Lower bounds from smaller clusters, for a negative biexciton with hole mass 3 and electron masses 1.5, 1 and 1 in a plane

Five point charges move in a continuous plane, with H = Σ pᵢ²/2mᵢ + Σᵢ<ⱼ qᵢqⱼ/rᵢⱼ and ħ = 1. Particles 1 to 5 have charges +1, +1, −1, −1, −1 and masses 3, 3, 1.5, 1, 1. E is the bottom of the spectrum, at zero total momentum, with identical particles symmetric in space. Labels such as 13 name groups of particles. Bound E by splitting H.

Bounds are rounded outwards (lower ones down, upper ones up), with each ν in the sums over pairs rounded down. Gaps, and percentages of them, come from the printed numbers.

If H is split into pieces, E is at least the sum of their ground energies. An attraction −g/r with kinetic energy νk²/2, where the momentum k is conjugate to the separation, has the ground energy −2g²/ν. An isolated pair has ν = 1/mᵢ + 1/mⱼ:
attracting pairs | g | ν | energy alone
13, 23 | 1 | 1 | −2
14, 15, 24, 25 | 1 | 4/3 | −1.5

Drop the repulsions (12, 34, 35, 45) and divide each particle's kinetic energy equally among its attractions. Rounded down, the pairs get ν₁₃ = ν₂₃ = 4/9; ν₁₄ = ν₁₅ = ν₂₄ = ν₂₅ = 11/18, so E ≥ −2[2 × 1/(4/9) + 4 × 1/(11/18)] ≥ −22.091. Better, particle 1 gives 0.66 to 13, 0.17 to 14 and 0.17 to 15; 2 gives 0.66 to 23, 0.17 to 24 and 0.17 to 25; 3 gives 0.5 to 13 and 0.5 to 23; 4 gives 0.5 to 14 and 0.5 to 24; 5 gives 0.5 to 15 and 0.5 to 25. Then ν₁₃ = ν₂₃ = 0.5533; ν₁₄ = ν₁₅ = ν₂₄ = ν₂₅ = 0.5566, and E ≥ −2[2 × 1/0.5533 + 4 × 1/0.5566] ≥ −21.603.

At zero total momentum p₁ can be eliminated, and any combination Σcₙpₙ with cⱼ − cᵢ = 1 (and c₁ = 0) is conjugate to the separation of i and j. A semidefinite program picks
k₁₃ = 0.465p₂ + p₃ + 0.311p₄ + 0.311p₅, ν₁₃ = 0.698
k₁₄ = 0.331p₂ + 0.222p₃ + p₄ + 0.223p₅, ν₁₄ = 0.827
k₁₅ = 0.331p₂ + 0.222p₃ + 0.223p₄ + p₅, ν₁₅ = 0.827
k₂₃ = −0.465p₂ + 0.535p₃ − 0.154p₄ − 0.154p₅, ν₂₃ = 0.698
k₂₄ = −0.331p₂ − 0.11p₃ + 0.669p₄ − 0.109p₅, ν₂₄ = 0.827
k₂₅ = −0.331p₂ − 0.11p₃ − 0.109p₄ + 0.669p₅, ν₂₅ = 0.827
To three decimals, Σνk² is 0.664p₂² + 0.999p₃² + 1.332p₄² + 1.332p₅² + 0.665p₂·p₃ + 0.665p₂·p₄ + 0.665p₂·p₅ + 0.666p₃·p₄ + 0.666p₃·p₅ + 0.665p₄·p₅, and twice the kinetic energy is 0.667p₂² + p₃² + 1.333p₄² + 1.333p₅² + 0.667p₂·p₃ + 0.667p₂·p₄ + 0.667p₂·p₅ + 0.667p₃·p₄ + 0.667p₃·p₅ + 0.667p₄·p₅. Unrounded, the latter minus the former is positive semidefinite. So E ≥ −2[2 × 1/0.698 + 4 × 1/0.827] ≥ −15.405.

A triple can also keep part of a repulsion. Each takes a positive part of the kinetic form, which fixes its three ν (rounded here, with their shares of the isolated values; the rest of each is spent in triples that lack that pair). Its energy is at least inf (hφ)/φ for its Hamiltonian h and any φ > 0 (Barta). Here log φ is a polynomial of 255 terms in compactified distances, and Bernstein expansions verify the infimum. With optimized shares:
134 (and likewise 135, 234, 235): potential −0.34/r₁₃ − 0.41/r₁₄ + 0.5/r₃₄, with ν₁₃ = 0.2780 (28%), ν₁₄ = 0.4042 (30%), ν₃₄ = 0.1086 (6.5%). Its pair 14 alone would have −0.8318, and the triple is above −0.8464.
145 (and likewise 245): potential −0.38/r₁₄ − 0.38/r₁₅ + 0.5/r₄₅, with ν₁₄ = 0.3693 (28%), ν₁₅ = 0.3693 (28%), ν₄₅ = 0.1224 (6.1%). Its pair 14 alone would have −0.7820, and the triple is above −0.7928.
123: potential −0.32/r₁₃ − 0.32/r₂₃ + 0.47/r₁₂, with ν₁₃ = 0.3052 (31%), ν₂₃ = 0.3052 (31%), ν₁₂ = 0.0082 (1.2%). Its pair 13 alone would have −0.6710, and the triple is above −0.6750.
124 (and likewise 125): potential −0.21/r₁₄ − 0.21/r₂₄ + 0.265/r₁₂, with ν₁₄ = 0.2747 (21%), ν₂₄ = 0.2747 (21%), ν₁₂ = 0.0038 (0.57%). Its pair 14 alone would have −0.3211, and the triple is above −0.3667.
So E ≥ −4 × 0.8464 − 2 × 0.7928 − 0.6750 − 2 × 0.3667 ≥ −6.380.

From above, 300 correlated Gaussians give E ≤ −4.198, in ball arithmetic. Relative to that energy:
pieces | E ≥ | gap | seconds
pairs, equal shares | −22.091 | 426% | –
pairs, tuned shares | −21.603 | 415% | –
pairs, mixed momenta | −15.405 | 267% | 0.02
triples | −6.380 | 52% | 110
Thus −6.380 ≤ E ≤ −4.198, from the row for triples. Triples close 81% of the gap that pairs leave.

The rest is uncertified. The triples' own trial energies add up to −6.292, so up to about 4.0% of their gap comes from bounding them, and the rest from the splitting. With the repulsions dropped, the best triples would give about −14.5. In the Gaussian state the repulsion is 1.61 (12), 2.56 (34, 35) and 1.05 (45), or 47% of the pairs' gap of 11.207. Each triple's mean in that state exceeds its bound. The last column is the loss, relative to |E|, of the best splitting without that triple and its copies.
triple | mean | excess, over all copies | loss without it
134 (×4) | −0.5793 | 1.0684 | 60%
145 (×2) | −0.5224 | 0.5408 | 21%
123 | −0.4893 | 0.1857 | 13%
124 (×2) | −0.1736 | 0.3862 | 18%

The relaxations' optimal ⟨1/r⟩, beside the Gaussian state's:
pairs | coupling | pairs' optimum | triples' optimum | Gaussians
12 | +1 | dropped | 1.0 | 1.61
13, 23 | −1 | 5.73 | 2.9 | 2.86
14, 15, 24, 25 | −1 | 4.84 | 2.4 | 1.97
34, 35 | +1 | dropped | 0.58 | 1.28
45 | +1 | dropped | 0.53 | 1.05